A band-filling lower bound for the attractive Hubbard model on the triangular lattice at n = 1/3

Spin-½ electrons move on an infinite two-dimensional lattice. The bond vectors, in the lattice basis, are (1,0), (0,1), (1,1). Each site has six bonds.

  H = −Σ_bonds t T_ij + Σ_sites U d_i,

with T_ij = Σ_σ (c†_iσ c_jσ + h.c.), n_i = n_i↑ + n_i↓ and d_i = n_i↑ n_i↓. Here t = 1 and U = −4. There are n = 1/3 electrons per site, and e is the ground-state energy per site. How well does Pauli's principle for the Hubbard operators bound e?

Bounds are rounded outwards (lower ones down, upper ones up). Gaps and percentages come from the printed numbers.

All sites are equivalent, so a ground state averaged over lattice symmetries and spin rotations has ⟨n_iσ⟩ = 1/6. Split c_σ into ξ_σ = c_σ(1 − n_−σ) and η_σ = c_σ n_−σ. Their mean anticommutators are 5/6 and 1/6, with no cross term. On a site Σ_σ η†η = 2d and ξ†η = 0, so for any μ and λ, H − μN is a quadratic form in (ξ, η). Each level ε of the hopping matrix gives it the block [[ε − μ, ε − λ], [ε − λ, ε − μ − 2]]. Since 0 ≤ A†A ≤ {A, A†} for any sum A of these operators, the matching block of occupations lies between 0 and diag(5/6, 1/6). Its least energy f is the sum of the negative eigenvalues of that diagonal matrix times the form's block. They solve E² − τE + D = 0, with τ the product's trace and D its determinant. With both spins,
  e ≥ (1/3)μ + 2 avg f(ε),
where avg is the mean over the levels.

The band is ε = −2 cos k₁ − 2 cos k₂ − 2 cos(k₁ + k₂). Let w sum the products of t over the walks of j steps from the origin to each site. By j:
    1: 1 on (−1,−1), (−1,0), (0,−1), (0,1), (1,0), (1,1). Σw² = 6.
    2: 6 on (0,0); 2 on (−2,−1), (−1,−2), (−1,−1), (−1,0), (−1,1), (0,−1), (0,1), (1,−1), (1,0), (1,1), (1,2), (2,1); 1 on (−2,−2), (−2,0), (0,−2), (0,2), (2,0), (2,2). Σw² = 90.
    3: 15 on 6 sites; 12 on (0,0); 6 on 12 sites; 3 on 12 sites; 1 on 6 sites. Σw² = 2040.
    4: 90 on (0,0); 60 on 6 sites; 48 on 6 sites; 34 on 6 sites; 16 on 12 sites; 12 on 6 sites; 6 on 6 sites; 4 on 12 sites; 1 on 6 sites. Σw² = 54810.
    5: 360 on (0,0); 340 on 6 sites; 220 on 6 sites; 200 on 6 sites; 120 on 12 sites; 75 on 6 sites; 40 on 6 sites; 35 on 12 sites; 20 on 6 sites; 10 on 12 sites; 5 on 12 sites; 1 on 6 sites. Σw² = 1588356.
    6: 2040 on (0,0); 1680 on 6 sites; 1320 on 6 sites; 1095 on 6 sites; 690 on 12 sites; 530 on 6 sites; 330 on 6 sites; 270 on 12 sites; 156 on 6 sites; 90 on 12 sites; 66 on 12 sites; 30 on 6 sites; 20 on 6 sites; 15 on 12 sites; 6 on 12 sites; 1 on 6 sites. Σw² = 47977776.
The moment M_j = avg ε^j is (−1)^j w at the start, and M_2j = Σw². These and longer walks give M_1 = 0, M_2 = 6, M_3 = −12, M_4 = 90, M_5 = −360, M_6 = 2040, M_7 = −10080 and M_8 = 54810.

A site's |t| add up to 6, so x = ε/6 lies in [−1, 1], and any polynomial p(x) ≤ f there gives a bound. It suffices that p ≤ 0, p ≤ τ and p² − τp + D ≥ 0, which exact root isolation confirms. The mean of x^j is M_j/6^j.
  μ = −2.7, λ = −1.5: τ = ε + 71/30, D = (1/18)ε − 0.05, p = −2.688x² + 0.977x − 0.089, and −0.9 + 2(−0.089 − 2.688 × 1/6) gives e ≥ −1.9740.
  μ = −3.8, λ = −2.6: τ = ε + 52/15, D = (1/18)ε + 1/90, p = −1.491x⁴ + 1.3x³ − 0.339x² + 0.024x − 0.001, and −19/15 + 2(−0.001 − 0.339 × 1/6 + 1.3 × (−1/18) − 1.491 × 5/72) gives e ≥ −1.7332.
  μ = −3.4, λ = −2.3: τ = ε + 46/15, D = (1/36)ε − 53/720, p = 2.83x⁶ − 0.229x⁵ − 4.371x⁴ + 1.705x³ + 0.069x² + 0.031x − 0.036, and −17/15 + 2(−0.036 + 0.069 × 1/6 + 1.705 × (−1/18) − 4.371 × 5/72 − 0.229 × (−5/108) + 2.83 × 85/1944) gives e ≥ −1.7102.
For the last, with each entry rounded from its exact value:
ε | τ | D | roots | f | p
−6 | −2.933 | −0.240 | −3.013, 0.080 | −3.013 | −3.015
−4.5 | −1.433 | −0.199 | −1.561, 0.127 | −1.561 | −1.565
−3 | 0.067 | −0.157 | −0.364, 0.431 | −0.364 | −0.469
−1.5 | 1.567 | −0.115 | −0.070, 1.637 | −0.070 | −0.082
0 | 3.067 | −0.074 | −0.024, 3.090 | −0.024 | −0.036
1.5 | 4.567 | −0.032 | −0.007, 4.574 | −0.007 | −0.014
3 | 6.067 | 0.010 | 0.002, 6.065 | 0 | −0.026
4.5 | 7.567 | 0.051 | 0.007, 7.560 | 0 | −0.188
6 | 9.067 | 0.093 | 0.010, 9.056 | 0 | −0.001

Upper bounds come from trial states. Uncorrelated sites, filled at random so as to minimize just the on-site terms, have energy −2/3. A BCS state (on-site pair amplitudes up to 0.09) gives e ≤ −1.5683. Separate strips holding 5/6 of the bonds, in matrix-product states of bond dimension 50, give e ≤ −1.4656. A gap is the distance from a lower bound to −1.5683, relative to the energy −2/3 + 1.5683 ≈ 0.9016 gained over the uncorrelated sites.

Higher degrees use longer walks:
highest degree allowed | μ | λ | lower bound | gap | seconds
2 | −2.7 | −1.5 | −1.9740 | 45% | 0.2
4 | −3.8 | −2.6 | −1.7332 | 18% | 0.1
6 | −3.4 | −2.3 | −1.7102 | 16% | 0.1
8 | −3.38 | −2.23 | −1.6811 | 13% | 0.1
12 | −3.43 | −2.3 | −1.6744 | 12% | 0.3
16 | −3.39 | −2.25 | −1.6711 | 11% | 0.5
24 | −3.4 | −2.25 | −1.6701 | 11% | 0.9

Bounding the two parts of H separately gives −1.4604 for the free band (at degree 24) and −2/3 for the on-site term, or −2.1271 together, a gap of 62%. The table's last row closes 82% of that. With λ = μ, so that no multiple of ξ†η = 0 is added to H − μ Σ c†c, degree 24 gives −2.0431 in place of −1.6701.

Anderson's bound instead spreads one cell of H − μN over equivalent terms of an operator h on the sites 00 01 10 11 12 21, numbered from 1, and takes its lowest level over all particle numbers. Sites are named by position, so 10 is the site at (1,0). The best weights, at μ = −6.4, round to
  h = −0.6 T_14 − 1.2(T_24 + T_34)/2 − 1.2(T_45 + T_46)/2 − 0.31 d_1 − 0.63(d_2 + d_3)/2 − 2.43 d_4 − 0.63(d_5 + d_6)/2 + 0.6 n_1 + 1.19(n_2 + n_3)/2 + 3.42 n_4 + 1.19(n_5 + n_6)/2.
With 0, 1, 2, … electrons the lowest levels are about 0.000, 0.06, −0.009, 0.52, 0.82, 1.35, 1.66, 2.19, 2.50, 3.05, 3.34, 6.78, 8.80. The proved minimum gives e ≥ −0.0089 − 6.4 × 1/3 ≥ −2.1423. A separate certificate, not shown, has less rounded coefficients, and its own minimum over all particle numbers gives −2.1422.
Below, U varies, and new upper bounds are from mean-field states.
U | separate parts | degree 24 | cluster | upper bound
−1 | −1.6271 | −1.4949 | −2.0295 | −1.4809
−2 | −1.7937 | −1.5419 | −2.0627 | −1.5087
−4 | −2.1271 | −1.6701 | −2.1422 | −1.5683
−8 | −2.7937 | −2.0292 | −2.3710 | −1.8435
−16 | −4.1271 | −3.0302 | −3.1747 | −2.9070
The cluster never beats the degree-24 bound here.

Result: −1.6701 ≤ e ≤ −1.5683, a gap of 11%. The lower bound comes from band filling at degree 24, by a separate certificate that is not shown.